Delsarte–Yudin bounds for 14 pure states on ℂP² with the Yukawa repulsion exp(−2r)/r

N = 14 pure states of a system with 3 levels act as classical particles. Unit vectors x and y have the distance r = √(1 − |⟨x,y⟩|²). The energy E sums exp(−2r)/r over all 91 pairs, and E₀ is its minimum.

Bounds are rounded outwards (lower ones down, upper ones up). Gaps come from the printed bounds, and shares of the gap are rounded so that they add up.

Write exp(−2r)/r as f(t), with t = |⟨x,y⟩|². The zonal polynomials of ℂP² are P₁ = (3t − 1)/2, P₂ = (10t² − 8t + 1)/3, P₃ = (35t³ − 45t² + 15t − 1)/4, P₄ = (126t⁴ − 224t³ + 126t² − 24t + 1)/5, … By the addition theorem, each structure factor S_k = 1 + (1/7) Σ_pairs P_k(t) is a sum of squares. For h = Σ c_k P_k,
E = 98 c₀ − 7 h(1) + Σ_pairs (f − h) + 7 Σ_(k≥1) c_k S_k,
so E₀ ≥ 98 c₀ − 7 h(1) if h ≤ f and c₁, c₂, … ≥ 0.

Where should h touch f? The uniform moments are ⟨t^j⟩ = 1/3, 1/6, 1/10, … If S₁ to S_m vanished, a particle's 13 partners would have Σ t^j = 14⟨t^j⟩ − 1 = 11/3, 4/3, 2/5, … up to j = m. Rule m, the Gauss or Radau quadrature for these sums, puts w partners at each root t of a polynomial. As f's derivatives are nonnegative, its Hermite interpolant there is an h ≤ f. Each has c_k ≥ 0, and proves E₀ ≥ 7 Σ w f. The last column is the rule's own 1 + Σ w P_(m+1)(t), which no real configuration can make negative. All entries are calculated from the unrounded t and w.
m | polynomial | t (w) | f(t) | lower bound | S_(m+1)
1 | 39t − 11 | 11/39 (13) | 0.2168 | 19.72 | −1.0
2 | t(11t − 4) | 0 (2.92), 4/11 (10.08) | 0.1353, 0.2542 | 20.708 | 0.74
At m = 3, 25t² − 2t − 2 has a root outside (0, 1). Rule 2 has S₄ = 2.3, S₅ = −0.039, S₆ = 1.2, S₇ = 1.1, S₈ = 1.3.

For an explicit h of degree 2, round the nodes to 0, 0.35, 0.35 (doubled where h is tangent). Calculated unrounded and shown to 5 decimals, f's divided differences are
order 0: 0.13534, 0.24732, 0.24732
order 1: 0.31996, 0.49701
order 2: 0.50586
h = 0.13534 + 0.31996t + 0.50586t(t − 0.35)
= 0.13534 + 0.14291t + 0.50586t²
= 0.26728 + 0.36507 P₁ + 0.15176 P₂.
Here f − h = t(t − 0.35)² f⁽³⁾(ξ)/6 ≥ 0, h(1) = 0.78411 and E₀ ≥ 20.70.

Rule 2 violates S₅ ≥ 0. Linear programs go further, with h ≤ f proved in interval arithmetic.
degree | k > 2 held at S_k ≈ 0 | nearest shells t (w) with w ≥ 0.01, uncertified | lower bound | next S_k ≤ −0.002 (k ≤ 14) | seconds
5 | 5 | 0.002 (2.95), 0.364 (10.05) | 20.711 | – | 0.04

The best of 1000 numerical descents has, numerically, 5 kinds of site (6 + 3 + 2 + 2 + 1), with t from 0 to 0.462. Its verified energy gives 20.711 ≤ E₀ ≤ 20.855. Random positions average 29.422, so the correlation energy (the amount that the upper bound saves) is 8.567. Relative to the correlation energy, the gap is 13% at degree 1, 1.7% at 2 and 1.7% at 5.

Of the remaining gap of 0.144, Σ (f − h) supplies 37.2% (all shares are uncertified, and from unrounded values). Here the trial's pairs are assigned to the relaxed optimum's nearest shell in t:
r | partners, relaxed | partners, trial | share of gap
0.797 | 10.0 | 10.14 | 36.2%
0.999 | 2.95 | 2.86 | 1.0%
The S_k supply 62.8%. Forbidding P_k at degree 5 adds the last column to the relative gap. A 0 means zero within the solvers' tolerance.
k | c_k | relaxed S_k | trial S_k | share of gap | loss
1 | 0.367 | 0 | 0.00040 | 0.7% | 85%
2 | 0.156 | 0 | 0.059 | 45.2% | 12%
3 | 0 | 0.75 | 0.80 | 0% | 0
4 | 0 | 2.3 | 2.0 | 0% | 0
5 | 0.0121 | 0 | 0.29 | 16.9% | 0.037%

No slack term can exceed the gap, so a ground state has every r ≥ 0.53 (by interval bounds on the last f − h; the trial's least is 0.733) and S₁ ≤ 0.144/(7c₁) ≤ 0.057.